Energy bounds for the spin-3/2 transverse-field Ising chain with Fibonacci bonds

An infinite chain has spins Sₙ of length 3/2 (ħ = 1). A bond of type A adds −0.25 SˣₙSˣₙ₊₁ to H, and one of type B adds −SˣₙSˣₙ₊₁. Each site adds −0.75 Sᶻₙ. The letters are those of the infinite word that A → AB, B → A generates. Bound the ground-state energy per site, e.

Bounds are rounded outwards (lower ones down, upper ones up). Gaps come from the printed bounds.

The word begins ABAABABAABAABABAABABAABA. The letter counts transform by [[1, 1], [1, 0]], with leading eigenvalue (1 + √5)/2, so A and B have frequencies (−1 + √5)/2 and (3 − √5)/2. Counting longer words in the substituted ones gives theirs likewise. Share each term equally among the windows of three spins that hold it. H is the sum of the windows' operators, so e is at least the mean of their lowest levels.

bonds | frequency | operator | lowest level
AA | −2 + √5 | −0.125 Sˣ₁Sˣ₂ − 0.125 Sˣ₂Sˣ₃ − 0.25 Sᶻ₁ − 0.25 Sᶻ₂ − 0.25 Sᶻ₃ | −1.16982
AB | (3 − √5)/2 | −0.125 Sˣ₁Sˣ₂ − 0.5 Sˣ₂Sˣ₃ − 0.25 Sᶻ₁ − 0.25 Sᶻ₂ − 0.25 Sᶻ₃ | −1.71330
BA | (3 − √5)/2 | −0.5 Sˣ₁Sˣ₂ − 0.125 Sˣ₂Sˣ₃ − 0.25 Sᶻ₁ − 0.25 Sᶻ₂ − 0.25 Sᶻ₃ | −1.71330

So e ≥ −1.58501.

On four spins equal shares give −1.5622. Shares may depend on the word, if they still add up along the chain. These optimized and rounded ones do better:

bonds | frequency | operator | lowest level
AAB | −2 + √5 | −0.05 Sˣ₁Sˣ₂ − 0.2 Sˣ₂Sˣ₃ − 0.5 Sˣ₃Sˣ₄ − 0.05 Sᶻ₁ − 0.4 Sᶻ₂ − 0.4 Sᶻ₃ − 0.3 Sᶻ₄ | −2.2034
ABA | (3 − √5)/2 | 0 | 0.0000
BAA | −2 + √5 | −0.5 Sˣ₁Sˣ₂ − 0.2 Sˣ₂Sˣ₃ − 0.05 Sˣ₃Sˣ₄ − 0.3 Sᶻ₁ − 0.4 Sᶻ₂ − 0.35 Sᶻ₃ − 0.05 Sᶻ₄ | −2.1456
BAB | (7 − 3√5)/2 | −0.5 Sˣ₁Sˣ₂ − 0.25 Sˣ₂Sˣ₃ − 0.5 Sˣ₃Sˣ₄ − 0.3 Sᶻ₁ − 0.45 Sᶻ₂ − 0.45 Sᶻ₃ − 0.3 Sᶻ₄ | −3.2688

So e ≥ −1.5036.

From above, cut the chain into blocks in symmetrized ground states, so that cut bonds average to zero. For example, open blocks have ground energies −2.274 for A, −2.866 for B, −5.250 for AAB, −5.306 for ABA and −6.094 for BAB. Optimized cuts give e ≤ −1.360 for blocks of up to 2 spins, −1.430 for 4, −1.439 for 6 and −1.458 for 8. With up to six, the main blocks are BAAB (34% of the spins), ABABA (33%) and BABA (28%). After 15 substitutions A and B become blocks of 1597 and 987 spins that tile the chain with the frequencies of A and B. On them, matrix-product states of bond dimension 16 have energies of at most −2391.89 and −1478.70, so the mean energy over the mean length gives e ≤ −1.4978.

In the optimized lower bounds below, each window may pass to the next any operator on their common spins, which can beat the shares printed above. A gap is the distance to −1.4978, as a fraction of |e| ≈ 1.4978.

spins | words | equal shares | gap | optimized | gap | time
3 | 3 | −1.58501 | 5.8% | −1.523 | 1.7% | 0.1 s
4 | 4 | −1.5622 | 4.3% | −1.4989 | 0.073% | 11 s

Hence −1.4989 ≤ e ≤ −1.4978. The lower bound comes from the optimized windows of four spins in this table, by a separate certificate that is not printed.